A moment bootstrap for the t–J model on the zigzag ladder at n = 4/5

Spin-½ electrons move on an infinite one-dimensional lattice, and the operators c are projected so that no site is doubly occupied. The bonds are of two types:
  α (first neighbours): j–(j+1), with t = 1
  β (second neighbours): j–(j+2), with t = −1
Each site has four bonds.

  H = Σ_bonds [−t T_ij + J(S_i·S_j − (1/4) n_i n_j)],

with T_ij = Σ_σ (c†_iσ c_jσ + h.c.), n_i = n_i↑ + n_i↓ and S_i the spin at i. Here J = 1. There are n = 4/5 electrons per site, and e is the ground-state energy per site. Which families of operators raise the lower bound on e most?

Bounds on e are rounded outwards (lower ones down, upper ones up), and a tiny safety margin can shift even round values. Gaps and percentages come from the rounded bounds.

For any operators O_a, the matrix ⟨O_a† O_b⟩ is positive semidefinite. The expectation values (moments) of a ground state averaged over the symmetries of H obey this. So the least energy of all symmetric moments that do, and that have the given density, is a lower bound, which a sum of squares certifies. The equation of motion
  [c_2↑, H] = [c_0↑ + c_4↑] − [c_1↑ + c_3↑] − 0.25 [n_0 + n_1 + n_3 + n_4] c_2↑ + 0.5([S_0 + S_1 + S_3 + S_4]·σ c_2)↑ − 0.5 n_2 [c_0↑ + c_4↑] + (S_2·σ [c_0 + c_4])↑ + 0.5 n_2 [c_1↑ + c_3↑] − (S_2·σ [c_1 + c_3])↑
suggests which O to try, with σ the Pauli matrices.

Positive density matrices on single bonds, kept throughout, give e ≥ −2.0001. At that optimum the amplitudes g = ⟨c†_i↑ c_j↑⟩ around a site have Σg² = 4 × 0.100² ≈ 0.040, within Pauli's limit ⟨n↑⟩(1 − ⟨n↑⟩) = 0.400 × 0.600 ≈ 0.240. Operators are taken from windows: those of radius 0 to 3, counted in bonds, around the sites 0 2 hold 2, 7, 11 and 15 sites. Taking as O every c_i and c†_i in the largest window gains nothing at this precision. That optimum has Σg² = 4 × 0.100² ≈ 0.040. The site is empty, spin up or spin down with probabilities 0.200, 0.400 and 0.400, and Cauchy–Schwarz limits Σg² to 0.200 × 0.400 ≈ 0.080.

Upper bounds come from trial states. Uncorrelated sites, filled at random, have energy −0.32. A Fermi sea with one fixed spin direction on each site in a quadrupled cell (a net spin of 0.15 per site, densities that differ by up to 0.32 on equivalent sites) gives e ≤ −0.8389. Matrix-product states of bond dimension 16, 40 and 100 give e ≤ −1.0962, −1.1066 and −1.1098. A gap is the distance from a lower bound to −1.1098, relative to the energy −0.32 + 1.1098 = 0.7898 gained over the uncorrelated sites.

Each round now tries every remaining family and keeps the best. One-site operators fill the window of radius 2, and the others that of radius 1, which has 11 bonds. Here a pair i, j is a bond; a triple i, j, k is any three connected sites; l is two bonds from i; ñ_i = n_i − 2/3. Adjoints and all spin components are included. The 5-site ρ is the density matrix of the sites 0 1 2 3 4. A ground state also has ⟨[H, O]⟩ = 0, which is tried for number-conserving O of low degree whose equation needs no new moments. Each entry is the rise of the rounded lower bound, in percent of the distance 0.8903 from −2.0001 to the upper bound, and 0 stands for anything under 0.05.
family | new moments at first | round 1 | round 2 | round 3 | round 4
{n_i, S_i, c†_i c_j} | 86 | 62.3 | 0.2 | 0.6 | 0
c_i c_j | 28 | 0 | 0.4 | 0 | 0
ñ_i c_j | 69 | 0 | 1.6 | 0.8 | 0.3
S_i c_j | 105 | 83.3 | kept | kept | kept
S_i S_j | 33 | 32.4 | 0 | 0 | 0
ñ_i ñ_j | 14 | 0 | 0 | 0 | 0
ñ_i ñ_j c_k | 239 | 2.0 | 0.9 | 0.8 | kept
c_i c_j c_k | 223 | 0 | 0.1 | 0 | 0
c†_i c_l | 30 | 0 | 0 | 0 | 0
ñ_i c_l | 54 | 0 | 0.1 | 0.3 | 0.1
5-site ρ | 281 | 82.5 | 6.1 | kept | kept
⟨[H, O]⟩ = 0 | 0 | no equations | no equations | 0 | 0
Once S_i c_j is in, the gain from ñ_i c_j grows from 0% to 1.6%. Most of what 5-site ρ offered in round 1 is also supplied by S_i c_j. Most of what {n_i, S_i, c†_i c_j} offered in round 1 is also supplied by S_i c_j.

In the ladder each row adds to those above it. The last columns are some uncertified means at one optimum. Sums and limits use their unrounded values.
added | moments | largest matrix | seconds for this solve alone | lower bound | gap | T_ij on α | S_i·S_j on α | n_i n_j on α | T_ij on β | S_i·S_j on β | Σg² | its Cauchy–Schwarz limit
bonds only | 7 | 2 | <0.1 | −2.0001 | 113% | 0.400 | −0.450 | 0.600 | −0.400 | −0.450 | 0.040 | 0.080
c_i | 19 | 15 | <0.1 | −2.0001 | 113% | 0.400 | −0.450 | 0.600 | −0.400 | −0.450 | 0.040 | 0.080
S_i c_j | 124 | 37 | <0.1 | −1.2589 | 19% | 0.277 | −0.077 | 0.600 | −0.302 | −0.301 | 0.021 | 0.080
5-site ρ | 364 | 37 | 0.5 | −1.2050 | 12% | 0.280 | −0.020 | 0.602 | −0.312 | −0.291 | 0.022 | 0.080
ñ_i ñ_j c_k | 654 | 85 | 1 | −1.1976 | 11% | 0.288 | −0.015 | 0.607 | −0.298 | −0.292 | 0.021 | 0.080
ñ_i c_j | 694 | 107 | 2 | −1.1951 | 11% | 0.284 | −0.018 | 0.607 | −0.299 | −0.289 | 0.021 | 0.080
all the others at once | 979 | 121 | 3 | −1.1886 | 10% | 0.275 | −0.025 | 0.611 | −0.308 | −0.277 | 0.021 | 0.080
A spin with four neighbours has Σ_j S_i·S_j ≥ −1.5. In the row 'c_i', a site holds a spin with probability 0.800, which allows −1.200, yet the sum is −1.800. The later rows respect this to 0.01.

From the bound −1.1951 after round 4, leaving out 5-site ρ costs 0.0437; S_i c_j costs 0.0275; c_i costs 0.0164; ñ_i ñ_j c_k costs 0.0027; ñ_i c_j costs 0.0025.

The gap 0.0788 of the best bound splits among the terms of H by the difference of their uncertified means:
term | coefficient per site | mean in the bound | in the best trial state | part of the gap
T_ij on α bonds | −1 | 0.2745 | 0.2821 | −0.0076
S_i·S_j on α bonds | 1 | −0.0246 | −0.0211 | 0.0035
n_i n_j on α bonds | −0.25 | 0.6106 | 0.6123 | −0.0004
T_ij on β bonds | 1 | −0.3078 | −0.2542 | 0.0536
S_i·S_j on β bonds | 1 | −0.2768 | −0.2452 | 0.0316
n_i n_j on β bonds | −0.25 | 0.6089 | 0.6167 | −0.0020
These approximate parts add up to 0.0787.

Result: −1.1886 ≤ e ≤ −1.1098, a gap of 10%. The best mean-field energy found, −0.8389, is too high by 0.2709 to 0.3497.